Bounds from closed walks for the mass-imbalanced Hubbard model on the Lieb lattice at n = 1

Spin-½ electrons move on an infinite two-dimensional lattice with sites A, B and C in each cell. Each cell's bonds, with the far end's cell offset in brackets, are A–B, A–C, B–A(1,0), C–A(0,1). Coordination numbers are 4 for A, and 2 for B and C.

  H = Σ_bonds [−t↑ T↑_ij − t↓ T↓_ij] + Σ_sites U d_i,

with T↑_ij = c†_i↑ c_j↑ + h.c., T↓_ij = c†_i↓ c_j↓ + h.c., n_i = n_i↑ + n_i↓ and d_i = n_i↑ n_i↓. Here t↑ = 1, t↓ = 0.4 and U = 2. There is n = 1 electron per site, with any magnetization, and e is the ground-state energy per site. What do closed walks prove about e and ⟨d⟩?

Bounds are rounded outwards (lower ones down, upper ones up). Gaps come from the printed bounds, as does the percentage after “at least”, which is rounded down.

The Langer–Mattis bound. The lattice is bipartite, with A on one side and B and C on the other, so averaging over particle–hole conjugation makes every ⟨n_iσ⟩ = ½. Then b_iσ = (2n_i,−σ − 1)c_iσ has {b, b†} = 1 and ⟨{c, b†}⟩ = 0, so c and b obey Pauli's principle as two orbitals would. Since d = (c†b + b†c)/4 + n_σ/2, H is quadratic in them apart from U/4 per site, and a level ε of the spin-up hopping matrix gives the block [[ε, 5/14], [5/14, 0]] for spin up and 0.4 times that for spin down, with U shared in the ratio of the hoppings. Filling the negative levels gives
  e ≥ 0.5 − avg √(0.49ε² + 0.25),
where avg is the mean over that matrix's spectrum. The Fermi sea of the mean hopping in a staggered magnetic field ±Δ has ⟨d_i⟩ = ¼ − m_i², m_i being its staggered shift of ⟨n_i↑⟩. With |U|m² ≥ 2Δm − Δ²/|U|,
  e ≤ 0.5 + Δ²/2 − avg √(0.49ε² + Δ²).

At wave vector k the levels solve ε³ − (4 + 2 cos k₁ + 2 cos k₂)ε = 0. Let w count the walks of j steps to each site. Then Σw², averaged over the start, is M_2j = avg ε^2j.
  From A, by j:
    1: 1 on B(−1,0), C(0,−1), B, C. Σw² = 4.
    2: 4 on A; 1 on A(−1,0), A(0,−1), A(0,1), A(1,0). Σw² = 20.
    3: 5 on B(−1,0), C(0,−1), B, C; 1 on B(−2,0), B(−1,−1), C(−1,−1), C(−1,0), B(−1,1), C(0,−2), B(0,−1), B(0,1), C(0,1), C(1,−1), B(1,0), C(1,0). Σw² = 112.
    4: 20 on A; 8 on A(−1,0), A(0,−1), A(0,1), A(1,0); 2 on A(−1,−1), A(−1,1), A(1,−1), A(1,1); 1 on A(−2,0), A(0,−2), A(0,2), A(2,0). Σw² = 676.
    5: 28 on 4 sites; 10 on 8 sites; 9 on 4 sites; 2 on 8 sites; 1 on 12 sites. Σw² = 4304.
    6: 112 on A; 57 on 4 sites; 24 on 4 sites; 12 on 4 sites; 3 on 8 sites; 1 on 4 sites. Σw² = 28496.
  From B (and likewise C), by j:
    1: 1 on A, A(1,0). Σw² = 2.
    2: 2 on B; 1 on B(−1,0), C(0,−1), C, C(1,−1), B(1,0), C(1,0). Σw² = 10.
    3: 5 on A, A(1,0); 1 on A(−1,0), A(0,−1), A(0,1), A(1,−1), A(1,1), A(2,0). Σw² = 56.
    4: 10 on B; 6 on 6 sites; 2 on B(0,−1), B(0,1); 1 on 14 sites. Σw² = 338.
    5: 28 on A, A(1,0); 10 on A(0,−1), A(0,1), A(1,−1), A(1,1); 9 on A(−1,0), A(2,0); 2 on A(−1,−1), A(−1,1), A(2,−1), A(2,1); 1 on A(−2,0), A(0,−2), A(0,2), A(1,−2), A(1,2), A(3,0). Σw² = 2152.
    6: 56 on B; 38 on 4 sites; 37 on B(−1,0), B(1,0); 20 on B(0,−1), B(0,1); 12 on 4 sites; 11 on 8 sites; 10 on B(−2,0), B(2,0); 2 on 10 sites; 1 on 14 sites. Σw² = 14248.
So M_2 = (4 + 2 × 2)/3 = 8/3, M_4 = (20 + 2 × 10)/3 = 40/3, M_6 = (112 + 2 × 56)/3 = 224/3, M_8 = (676 + 2 × 338)/3 = 1352/3, M_10 = 8608/3 and M_12 = 56992/3.

In x = ε², the square root has negative even derivatives and positive odd ones. So Gauss's quadrature overestimates its mean, and Radau's, with an extra node at x = 0, underestimates it.
  One Gauss node, at M_2: e ≥ 0.5 − √(0.49 × 8/3 + 0.25) ≥ −0.7477.
  One Radau node, at M_4/M_2 = 5 with weight M_2²/M_4 = 8/15, and Δ = 0.7: 0.5 + 0.245 − (7/15) × 0.7 − (8/15)√(0.49 × 5 + 0.49) gives e ≤ −0.4961.
More nodes are zeros of the orthogonal polynomials P_(j+1) = εP_j − a_j P_(j−1), with a_j = 8/3, 7/3, 9/7, 71/21, 245/213, 6987/2485. Each sum is of weight × square root, and its bound is certified from unrounded values.
  Gauss, to M_6: 7x² − 44x + 24 = 0 at 0.60337 and 5.68234; 0.59376 × 0.73868 + 0.40624 × 1.74194 ≈ 1.14624, so e ≥ −0.6463.
  Radau, to M_8, Δ = 0.64: 3x² − 29x + 61 = 0 at 3.09328 and 6.57338; 0.38798 × 0.64000 + 0.38975 × 1.38755 + 0.22227 × 1.90540 ≈ 1.21262, so e ≤ −0.5078.
  Gauss, to M_10: 71x³ − 768x² + 1957x − 280 = 0 at 0.15202, 3.75358 and 6.91130; 0.44511 × 0.56964 + 0.39142 × 1.44543 + 0.16347 × 1.90697 ≈ 1.13106, so e ≥ −0.6311.
  Radau, to M_12, Δ = 0.64: 35x³ − 477x² + 1916x − 2139 = 0 at 1.86049, 4.55231 and 7.21576; 0.36294 × 0.64000 + 0.19966 × 1.14945 + 0.32326 × 1.62488 + 0.11414 × 1.98628 ≈ 1.21375, so e ≤ −0.5089.
Walks of 16 steps give −0.6289 ≤ e ≤ −0.5091, and of 24 or 32 steps give −0.6284 ≤ e ≤ −0.5091, in <0.1 s. By Radau's rule the lower formula is at most −0.6283.

Anderson's bound instead spreads one cell of H − μN over equivalent terms of an operator h on the sites A01 B01 C10 A11 B11 C11, numbered from 1, and takes its lowest level over all particle numbers. Sites are named by position, so B10 is site B of cell (1,0). The best weights, at μ = 1, round to
  h = −0.19 T↓_12 − 0.52 T↓_24 − 0.89(T↓_34 + T↓_45 + T↓_46)/3 − 0.18 T↑_12 − 1.2 T↑_24 − 2.62(T↑_34 + T↑_45 + T↑_46)/3 − 0.16 d_1 + 2.16 d_4 + 2.77 d_2 + 1.23(d_3 + d_5 + d_6)/3 + 0.08 n_1 − 1.08 n_4 − 1.38 n_2 − 0.62(n_3 + n_5 + n_6)/3.
With 0, 1, 2, … electrons the lowest levels are about 0.00, −2.89, −4.15, −4.58, −4.74, −4.900, −4.898, −4.900, −4.74, −4.58, −4.16, −2.89, 0.00. The proved minimum gives e ≥ [−4.9002 + 1 × 3]/3 = −0.6334. A separate certificate, not shown, has less rounded coefficients, and its own minimum over all particle numbers gives −0.6328.
Below, U varies, and the best bounds' gap is relative to |upper bound|.
U | Langer–Mattis | cluster | upper bound | gap
0.5 | −0.8163 | −0.8472 | −0.7853 | 3.9%
1 | −0.7457 | −0.7694 | −0.6832 | 9.1%
2 | −0.6284 | −0.6328 | −0.5091 | 23%
4 | −0.4632 | −0.4318 | −0.3046 | 42%
8 | −0.2886 | −0.2348 | −0.1602 | 47%
The cluster is better at U = 4 and 8. At large U the two formulas tend to −(196/75)/|U| and −(98/75)/|U|.

At U = 2, a Hartree–Fock state (local spins up to 0.37, a net spin of 0.17 per site) improves the upper bound to −0.5269, so at least 14% of the gap between the two 32-step bounds lies on the upper side. Thus −0.6284 ≤ e ≤ −0.5269. The lower bound comes from walks of 32 steps, by a separate certificate that is not shown. Since e is concave in U with slope ⟨d⟩, the chord to U = 8 gives ⟨d⟩ ≥ (−0.2348 + 0.5269)/6 ≥ 0.048, and that to U = 0 gives ⟨d⟩ ≤ (−0.5269 + 0.9066)/2 ≤ 0.190. The bound −0.9066 at U = 0 is from the same Gauss rule. Uncertified, the lower formula's slope is 0.104, and the best trial state has 0.142.